Counting the levels of BH⁵⁺ under −1.28 at R = 5

An electron in ℝ³ has H = −½Δ − 5/r_A − 1/r_B in atomic units, with A and B fixed 5 apart. How many states, not counting spin, lie below E = −1.28?

Intervals for energies are rounded outwards (lower ends down, upper ends up). The percentage comes from the printed numbers.

The united atom, of charge 6, has n < 15/4 there, or 1 + 4 + 9 = 14 states. The classical phase space holds 13.8. None of this is a proof.

With ξ = (r_A+r_B)/5, η = (r_B−r_A)/5 and axial angular momentum ±m, 2r_Ar_B(H + 1.28) splits into
X = −∂(ξ²−1)∂ + m²/(ξ²−1) + 16(ξ²−1) − 30ξ and Y = −∂(1−η²)∂ + m²/(1−η²) + 16(1−η²) − 20η.
Its positive prefactor keeps the number of negative directions, so each pair of eigenvalues with αᵢ + βⱼ < 0 is one level under −1.28, whose united-atom name has l = j+m and n = i+l+1. On Laguerre and Legendre series X and Y are diagonal plus squares. Dropping all squares gives αᵢ ≥ 8(2i+m+1) − m²/4 − 40.3125 and βⱼ ≥ l(l+1) − 20. Keeping the squares among the first N and L coefficients raises these floors, and setting the other coefficients to zero gives ceilings. That brackets the number of levels at each m:
N | L | m=0 | m=1 | m=2 | m≥3 | states | time
0 | 0 | 0–20 | 0–13 | 0–7 | 0–5 | 0–70 | 1 ms
2 | 3 | 4–16 | 2–7 | 1–3 | 0–1 | 10–38 | 9 ms
3 | 5 | 6–10 | 3 | 1 | 0 | 14–18 | 8 ms
4 | 7 | 7 | 3 | 1 | 0 | 15 | 10 ms

Here are the eigenvalues, each certified to a unit in its last place, and the last β with which each α has a negative sum. All of them grow with m, so the first empty m ends the list.
m = 0: α = −25.3, −12.4, 4.7, 25.0, …; β = −10.6, 6.6, 19.3, 23.8, 30.4, …. −25.3 pairs up to 23.8 (1sσ to 4fσ); −12.4 pairs up to 6.6 (2sσ, 3pσ); 4.7 pairs up to −10.6 (3sσ).
m = 1: α = −20.1, −4.8, 14.0, …; β = −1.1, 14.2, 24.3, …. −20.1 pairs up to 14.2 (2pπ, 3dπ); −4.8 pairs up to −1.1 (3pπ).
m = 2: α = −14.6, 2.8, …; β = 8.7, 22.2, …. −14.6 pairs up to 8.7 (3dδ).
m = 3: α = −8.9, …; β = 18.8, …. No sum is negative.
That makes exactly 7 + 2×(3 + 1) = 15 states.

Compared with the united atom, 4fσ has sunk below −1.28. As 15 > 14, merging the nuclei, which does bound the ground state from below, fails for excited ones. The last level in is 4fσ, in [−1.45, −1.44], and the first out is 4fπ, in [−1.08, −1.07]. Phase space was 8.0% too low.

At R = 2.5, X's last terms become 4(ξ²−1) − 15ξ, and Y's 4(1−η²) − 10η.
m = 0: α = −15.23, −9.12, 0.19, 12.10, …; β = −4.75, 4.53, 10.10, 15.01, 22.61, …. −15.23 pairs up to 15.01 (1sσ to 4fσ); −9.12 pairs up to 4.53 (2sσ, 3pσ); 0.19 pairs up to −4.75 (3sσ).
m = 1: α = −13.8, −5.4, 5.4, …; β = 0.8, 8.8, 15.0, …. −13.8 pairs up to 8.8 (2pπ, 3dπ); −5.4 pairs up to 0.8 (3pπ).
m = 2: α = −11.9, −1.8, …; β = 6.9, 14.7, …. −11.9 pairs up to 6.9 (3dδ).
m = 3: α = −9.8, …; β = 14.0, …. No sum is negative.
That makes exactly 7 + 2×(3 + 1) = 15 states.

At R = 10, X's last terms become 64(ξ²−1) − 60ξ, and Y's 64(1−η²) − 40η.
m = 0: α = −47.0, −18.4, 14.5, 50.9, …; β = −22.6, 10.5, 39.4, 51.9, …. −47.0 pairs up to 39.4 (1sσ to 3dσ); −18.4 pairs up to 10.5 (2sσ, 3pσ); 14.5 pairs up to −22.6 (3sσ).
m = 1: α = −33.8, −2.9, 31.8, …; β = −5.0, 26.1, 52.5, …. −33.8 pairs up to 26.1 (2pπ, 3dπ); −2.9 pairs up to −5.0 (3pπ).
m = 2: α = −20.4, 12.5, …; β = 12.6, 41.7, …. −20.4 pairs up to 12.6 (3dδ).
m = 3: α = −6.9, …; β = 30.3, …. No sum is negative.
That makes exactly 6 + 2×(3 + 1) = 14 states. From R = 5, the list loses 4fσ.